Proving the ground-state spin of an eight-site piece of the triangular lattice as a hopping varies

The sites, with one orbital each, lie on a triangular grid:

 1
   2   3
 4   5   6   7
           8

The 11 nearest-neighbour bonds are 1–2–3, 4–5–6–7–8, 2–4, 2–5, 3–5, 3–6 and 6–8. The Hamiltonian is H = −t Σ hᵢⱼ + U Σ nᵢ↑nᵢ↓, where hᵢⱼ = Σσ (c†ᵢσ cⱼσ + h.c.) hops along a bond. Here t = 1 and U = 8, so energies are in units of t.

Let H(λ) be this Hamiltonian with the hopping on 2–3 multiplied by λ. E(S) is the finite model's lowest energy with 10 electrons and total spin S. Which spin is lowest at each point of 0.8 ≤ λ ≤ 1.6?

Lower bounds are rounded down, intervals where the spin is proved are rounded inwards, and those that contain a crossing outwards. Percentages come from the printed intervals.

Values on a grid prove nothing in between, but each E is a minimum of functions linear in λ, and so is concave. It therefore lies above the chord through any two lower bounds, between their points, and below the straight line ⟨H(λ)⟩ of any one trial state, whose slope is that state's hopping energy on the scaled bonds per unit λ. The lower bounds below come from verified Cholesky factorizations (the numbers of multiplets are 1176 for S = 0 and 1512 for S = 1; 5.0 s in all), and the lines from the lowest state at each point, rounded upwards.

λ | E(0) ≥ | line above E(0) | E(1) ≥ | line above E(1) | other spins ≥
0.8 | 10.3367 | 10.602 − 0.3315λ | 10.4004 | 10.7632 − 0.4534λ | 10.6446
1.1 | 10.2151 | 10.7491 − 0.4854λ | 10.2239 | 10.9978 − 0.7035λ | 10.5078
1.14 | 10.1952 | 10.7761 − 0.5095λ | 10.1952 | 11.0258 − 0.7284λ | 10.4868
1.2 | 10.1635 | 10.8214 − 0.5482λ | 10.1505 | 11.0665 − 0.7633λ | 10.4540
1.6 | 9.8824 | 11.2632 − 0.8629λ | 9.8065 | 11.3182 − 0.9447λ | 10.1913

The lines above E(1) from λ = 1.2 and 1.6 meet at λ ≈ 1.3875, at a height of 10.0074. The nearest rival chord, under E(0), is at 10.0317 there and clears both ends too, so S = 1 on that whole interval. Between λ = 1.2 and 1.14, the chord under E(0) minus the line 11.0665 − 0.7633λ above E(1) goes from 0.01296 to −0.001138, which gives S = 1 from 1.2 down to 1.145. The points were chosen one at a time, each near the middle of a long stretch that was still open. Using every interval's chords and the lines from its two ends, they decide this much:

point added | proved | share of the range left open
0.8 and 1.6 | S = 0 on (0.8, 0.954); S = 1 on (1.4, 1.6) | 56%
1.2 | S = 0 on (0.8, 1.029); S = 1 on (1.161, 1.6) | 17%
1.1 | S = 0 on (0.8, 1.135); S = 1 on (1.148, 1.6) | 1.6%
1.14 | S = 0 on (0.8, 1.1396); S = 1 on (1.1412, 1.6) | 0.20%

The singlet and the triplet cross somewhere in 1.1396 ≤ λ ≤ 1.1412. At λ = 1.14 their lines' slopes are −0.5095 and −0.7284, so raising λ favours the triplet.